Which solvable potential comes closest to the Gaussian well?

In the continuum in three dimensions, H = −∇² + V(r) (ħ = 1, mass ½), with V(r) = −25e^(−r²). With n radial nodes, bound the levels (n = 0, ℓ = 0), (n = 0, ℓ = 1) and (n = 1, ℓ = 0) by pointwise comparison with solvable potentials. Errors, in brackets, are relative to the binding energy.

Bounds are rounded outwards (lower ones down, upper ones up). Errors and the gap come from the printed numbers.

Let U be V plus the centrifugal term. If U − W ≥ c everywhere, min–max puts each level above c plus W's level, and U − W ≤ c puts it below. Each c is proved in interval arithmetic, for rounded parameters. Only some of the forms tried are listed. On each side the last is the best, leaving aside any that barely improves on a simpler one. Errors are measured from the middle of the node count's interval.

For n = 0, ℓ = 0, U = −25e^(−r²), and a validated node count gives −11.9652 < E < −11.9651.
- The Coulomb form, W = s(s − 1)/r² − b/r, has the level −b²/(2n + 2s)². With s = 1 and b = 4.21: W = −4.21/r and U − W ≥ −11.09, tightest at r ≈ 0.47. Adding −(4.21/2)² ≈ −4.43 gives E ≥ −15.6 (30%).
- The Pöschl–Teller form, W = α²s(s − 1)/sinh²(αr) − α²b(b + 1) sech²(αr), has the level −α²(b − s − 2n)² if b > s + 2n. With α = 1.1, s = 1 and b = 4.04: W = −24.637536 sech²(1.1r) and U − W ≥ −1.046, tightest at r ≈ 0.59. Adding −(1.1·3.04)² ≈ −11.182 gives E ≥ −12.23 (2.2%).
- From below, the search found no gain from moving s away from 1 in the Coulomb form.
- The oscillator form, W = s(s − 1)/r² + b²r², has the level b(4n + 2s + 1). With s = 1 and b = 4.17: W = 17.3889r² and U − W ≤ −23.701, tightest at r ≈ 0.60. Adding 4.17·3 ≈ 12.510 gives E ≤ −11.19 (6.5%).
- Pöschl–Teller, with α = 0.92, s = 1 and b = 5.48: W = −30.05600256 sech²(0.92r) and U − W ≤ 5.0688, tightest at r ≈ 0.82. Adding −(0.92·4.48)² ≈ −16.9876 gives E ≤ −11.918 (0.39%).
- From above, the search found no gain from moving s away from 1 in the oscillator form.
The gap is 2.6%. This is how far the two best curves lie from U:
r | 0.15 | 0.32 | 0.56 | 0.86 | 1.2
probability inside r | 2% | 15% | 50% | 85% | 98%
Pöschl–Teller, below | 0.581 | 0.300 | 0.005 | 0.333 | 1.250
Pöschl–Teller, above | 0.022 | 0.041 | 0.036 | 0.002 | 0.265

For n = 0, ℓ = 1, U = −25e^(−r²) + 2/r², and a validated node count gives −4.8387 < E < −4.8386.
- Coulomb, with s = 2 and b = 10.7: W = 2/r² − 10.7/r and U − W ≥ −0.032, tightest at r ≈ 0.71 and ∞. Adding −(10.7/4)² ≈ −7.156 gives E ≥ −7.19 (49%).
- Pöschl–Teller, with α = 1.1, s = 2 and b = 4.08: W = 2.42/sinh²(1.1r) − 25.078944 sech²(1.1r) and U − W ≥ −0.025, tightest at r ≈ 0.65 and ∞. Adding −(1.1·2.08)² ≈ −5.235 gives E ≥ −5.26 (8.7%).
- Kratzer, with s = 3.52 and b = 31: W = 8.8704/r² − 31/r and U − W ≤ 15.179, tightest at r ≈ 0.56 and 1.3. Adding −(31/7.04)² ≈ −19.390 gives E ≤ −4.21 (13%).
- Pöschl–Teller, with α = 1, s = 2.02 and b = 4.84: W = 2.0604/sinh²(r) − 28.2656 sech²(r) and U − W ≤ 3.1962, tightest at r ≈ 1.1. Adding −(1·2.82)² ≈ −7.9524 gives E ≤ −4.756 (1.7%).

For n = 1, ℓ = 0, U = −25e^(−r²), and a validated node count gives −1.014 < E < −1.013.
- Pöschl–Teller, with α = 1.1, s = 1 and b = 4.19: W = −26.312781 sech²(1.1r) and U − W ≥ −0.021, tightest at r ≈ 0.74 and ∞. Adding −(1.1·1.19)² ≈ −1.713 gives E ≥ −1.74 (72%).
- Pöschl–Teller, with α = 1.1, s = 1.02 and b = 4.23: W = 0.024684/sinh²(1.1r) − 26.768709 sech²(1.1r) and U − W ≤ 1.055, tightest at r ≈ 0.24 and 1.6. Adding −(1.1·1.21)² ≈ −1.772 gives E ≤ −0.71 (30%).

By these comparisons, the step from (n = 0, ℓ = 1) up to (n = 1, ℓ = 0) is between 3.0 and 4.6, which proves their order.